A particle on the complete graph of five sites with three leads

A particle hops with amplitude −1 along the bonds 1–2, 1–3, 1–4, 1–5, 2–3, 2–4, 2–5, 3–4, 3–5, 4–5, and along semi-infinite chains: one at site 1, one at site 3 and one at site 4. The graph's sites have energies ε, and the chains' sites 0. Is the bottom of the spectrum, E₀, a bound state below the band edge −2?
  (a) ε = (0, 1, 1, 0, 1)
  (b) ε = (1, 0, 0, 1, 0)
  (c) ε = (1, 1, 0, 0, 0)
  (d) ε = (−1, −1, 1, −1, −1)

Bounds are rounded outwards (lower ones down, upper ones up). Percentages come from the rounded numbers as printed.

(a) No hopping is positive, so for any positive ψ, H minus the ratios Hψ/ψ is a sum of squares. The least ratio is therefore a lower bound, even if ψ is not normalizable. Let ψ change by a factor x with each step out along a chain, where the ratio is then −x − 1/x. With x = 3/10 and ψ = (22, 17, 18, 22, 17), Hψ on the graph is
  −17 − 18 − 22 − 17 − 33/5 = −403/5, 17 − 22 − 18 − 22 − 17 = −62, 18 − 22 − 17 − 22 − 17 − 27/5 = −327/5, −22 − 17 − 18 − 17 − 33/5 = −403/5, 17 − 22 − 17 − 18 − 22 = −62
The least ratio is −403/110 there and −109/30 outside, so E₀ ≥ −403/110 ≥ −3.6637.

For an upper bound, take x = 1/3 and ψ = (5, 4, 4, 5, 4). A chain at site i has the amplitudes ψᵢx, ψᵢx², …, which add ψᵢ²x²/(1 − x²) to the squared norm and −2ψᵢ²x/(1 − x²) to the energy. Over the chains Σψᵢ² = 66, so ⟨H⟩ = [−2(20 + 20 + 25 + 20 + 16 + 20 + 16 + 20 + 16 + 20) + 16 + 16 + 16 − 66·(3/4)]/[98 + 66·(1/8)] = −62/17 ≤ −3.6470. As that is below −2, the particle binds.

Hence −3.6637 ≤ E₀ ≤ −3.6470, a gap of 1.0% of the trial state's binding energy (3.647 − 2 = 1.647). Numerically (uncertified) E₀ ≈ −3.6520, so the lower bound has 70% of the slack.

(b) With x = 2/7 and ψ = (14, 16, 17, 14, 16), Hψ is
  14 − 16 − 17 − 14 − 16 − 4 = −53, −14 − 17 − 14 − 16 = −61, −14 − 16 − 14 − 16 − 34/7 = −454/7, 14 − 14 − 16 − 17 − 16 − 4 = −53, −14 − 16 − 17 − 14 = −61
The least ratio is −454/119 there and −53/14 outside, so E₀ ≥ −454/119 ≥ −3.8152.

For an upper bound, take x = 2/7 and ψ = (5, 6, 6, 5, 6). Over the chains Σψᵢ² = 86, so ⟨H⟩ = [−2(30 + 30 + 25 + 30 + 36 + 30 + 36 + 30 + 36 + 30) + 25 + 25 − 86·(28/45)]/[158 + 86·(4/45)] ≤ −3.8003. As that is below −2, the particle binds.

Hence −3.8152 ≤ E₀ ≤ −3.8003, a gap of 0.83% of the trial state's binding energy (3.8003 − 2 = 1.8003). Numerically E₀ ≈ −3.8035, so the lower bound has 79% of the slack.

(c) With x = 2/7 and ψ = (19, 18, 23, 23, 22), Hψ is
  19 − 18 − 23 − 23 − 22 − 38/7 = −507/7, 18 − 19 − 23 − 23 − 22 = −69, −19 − 18 − 23 − 22 − 46/7 = −620/7, −19 − 18 − 23 − 22 − 46/7 = −620/7, −19 − 18 − 23 − 23 = −83
The least ratio is −620/161 there and −53/14 outside, so E₀ ≥ −620/161 ≥ −3.8510.

For an upper bound, take x = 2/7 and ψ = (4, 4, 5, 5, 5). Over the chains Σψᵢ² = 66, so ⟨H⟩ = [−2(16 + 20 + 20 + 20 + 20 + 20 + 20 + 25 + 25 + 25) + 16 + 16 − 66·(28/45)]/[107 + 66·(4/45)] = −6466/1693 ≤ −3.8192. As that is below −2, the particle binds.

Hence −3.8510 ≤ E₀ ≤ −3.8192, a gap of 1.7% of the trial state's binding energy (3.8192 − 2 = 1.8192). Numerically E₀ ≈ −3.8232, so the lower bound has 87% of the slack.

(d) With x = 2/9 and ψ = (20, 19, 14, 20, 19), Hψ is
  −20 − 19 − 14 − 20 − 19 − 40/9 = −868/9, −19 − 20 − 14 − 20 − 19 = −92, 14 − 20 − 19 − 20 − 19 − 28/9 = −604/9, −20 − 20 − 19 − 14 − 19 − 40/9 = −868/9, −19 − 20 − 19 − 14 − 20 = −92
The least ratio is −92/19 there and −85/18 outside, so E₀ ≥ −92/19 ≥ −4.8422.

For an upper bound, take x = 1/5 and ψ = (7, 7, 5, 7, 7). Over the chains Σψᵢ² = 123, so ⟨H⟩ = [−2(49 + 35 + 49 + 49 + 35 + 49 + 49 + 35 + 35 + 49) − 49 − 49 + 25 − 49 − 49 − 123·(5/12)]/[221 + 123·(1/24)] = −8722/1809 ≤ −4.8214. As that is below −2, the particle binds.

Hence −4.8422 ≤ E₀ ≤ −4.8214, a gap of 0.74% of the trial state's binding energy (4.8214 − 2 = 2.8214). Numerically E₀ ≈ −4.8244, so the lower bound has 86% of the slack.